A particle in a polyiamond of 22 triangles

·· ·· ▼A ▲B ▼C ▲D ▼E ··
·· ·· ▲F ▼G ▲H ▼I ▲J ▼K
·· ▲L ▼M ▲N ▼O ▲P ▼Q ··
▲R ▼S ·· ▼T ▲U ▼V ·· ··

These equilateral triangles of side 1 are joined along their common edges. Bound the lowest eigenvalue λ₁ of the continuum −∇² with hard walls. Which corners limit the accuracy?

Bounds are rounded outwards (lower ones down, upper ones up), and the tabulated levels μ are rounded down. Gaps come from the printed bounds.

The area is 11√3/2, so Faber–Krahn gives λ₁ ≥ 1.907. Along the three lattice directions, chord lengths ℓ are at most (4, 4, 3) in B, G, H and O; (4, 3, 3) in C, D, F, I, M, N and P; (3, 3, 3) in J and Q. Each chord costs at least π²/ℓ², |∇ψ|² is 2/3 of the three squared derivatives' sum, and no triangle, listed or not, has a smaller Σ1/ℓ² than the first, so λ₁ ≥ (2π²/3)(1/16 + 1/16 + 1/9) ≥ 1.553.

Crouzeix–Raviart functions are linear on each triangle and match only at edge midpoints. Their lowest level μ obeys μu = 16u − 4s, where s sums u over the other edges of an edge's two triangles. By Collatz–Wielandt, the largest s/u for any positive u on the 25 inner edges bounds μ from below:

edge | u | s | s/u ≤
AB | 23 | 30 + 49 = 79 | 3.435
BC | 30 | 23 + 49 + 32 = 104 | 3.467
BG | 49 | 23 + 30 + 45 + 72 = 170 | 3.470
CD | 32 | 30 + 25 + 54 = 109 | 3.407
DE | 25 | 32 + 54 = 86 | 3.440
DI | 54 | 32 + 25 + 75 + 55 = 187 | 3.463
FG | 45 | 49 + 34 + 72 = 155 | 3.445
FM | 34 | 45 + 26 + 47 = 118 | 3.471
GH | 72 | 49 + 45 + 75 + 79 = 248 | 3.445
HI | 75 | 54 + 72 + 79 + 55 = 260 | 3.467
HO | 79 | 72 + 75 + 65 + 62 = 274 | 3.469
IJ | 55 | 54 + 75 + 26 + 35 = 190 | 3.455
JK | 26 | 55 + 35 = 90 | 3.462
JQ | 35 | 55 + 26 + 38 = 119 | 3.400
LM | 26 | 34 + 9 + 47 = 90 | 3.462
LS | 9 | 26 + 3 = 29 | 3.223
MN | 47 | 34 + 26 + 65 + 37 = 162 | 3.447
NO | 65 | 79 + 47 + 37 + 62 = 225 | 3.462
NT | 37 | 47 + 65 + 15 = 127 | 3.433
OP | 62 | 79 + 65 + 38 + 33 = 215 | 3.468
PQ | 38 | 35 + 62 + 33 = 130 | 3.422
PV | 33 | 62 + 38 + 14 = 114 | 3.455
RS | 3 | 9 | 3.000
TU | 15 | 37 + 14 = 51 | 3.400
UV | 14 | 33 + 15 = 48 | 3.429

So μ ≥ 16 − 4×59/17 = 36/17, from FM. Liu's bound 1/λ₁ ≤ 1/μ + (0.1893h)² allows for what such functions miss on triangles of side h. With h = 1 it gives λ₁ ≥ 1.968. From above, take a continuous piecewise linear ψ with these values on the lattice with h = 1/2, where dots lie on the wall:

         ·   ·   ·   ·   ·   ·   ·
           ·   3   6   6   3   ·
             ·   9  12   9   ·   ·   ·
           ·   9  15  15   9   3   ·
         ·   7  14  17  14   7   ·
       ·   3   9  14  14   8   ·
     ·   1   ·   7  10   7   ·
   ·   0   ·   ·   4   4   ·
 ·   ·   ·       ·   ·   ·

With Σψ² = 2573 and Σψψ′ = 6506 over neighbouring pairs, λ₁ ≤ 32(7719 − 6506)/(7719 + 6506) ≤ 2.729. On finer meshes, the same two methods give:

h | edges | μ | lower | upper | gap/upper | time
1/2 | 116 | 2.3885 | 2.338 | 2.722 | 14% | 10 ms
1/4 | 496 | 2.466 | 2.452 | 2.584 | 5.1% | 20 ms
1/8 | 2048 | 2.496 | 2.492 | 2.540 | 1.9% | 50 ms
1/16 | 8320 | 2.507 | 2.506 | 2.525 | 0.75% | 0.4 s (also bounding λ₂ to λ₅)

The finest mesh also proves λ₂ ≥ ρ = 5.56. For a normalized trial state u of energy Λ < ρ and a field σ with div σ = −Λu, let η² = ∫|σ − ∇u|². Lehmann–Goerisch gives 1/λ₁ ≤ 1/Λ + ρη²/(Λ²(ρ − Λ)).

degree | triangles | η² | lower | upper Λ | gap/upper | time
2 | 88 | 0.0312 | 2.481 | 2.538 | 2.2% | 10 ms
4 | 88 | 0.0079 | 2.506 | 2.521 | 0.60% | 20 ms
2 | 156, graded | 0.0048 | 2.5113 | 2.5201 | 0.35% | 20 ms
4 | 224, graded | 3.73×10⁻⁵ | 2.515725 | 2.5157941 | 0.0027% | 40 ms

At a corner of angle θ, ψ grows as r to the power 180°/θ. With degree 4 and no grading, the small triangles that touch singular corners hold these shares of η²:

corner shared by | angle | exponent | share
DEIJK | 300° | 3/5 | 56.9%
LMNST | 300° | 3/5 | 34.3%
ABFG | 240° | 3/4 | 8.3%
the other three together | – | – | 0.1%

The rest of the mesh holds 0.4%.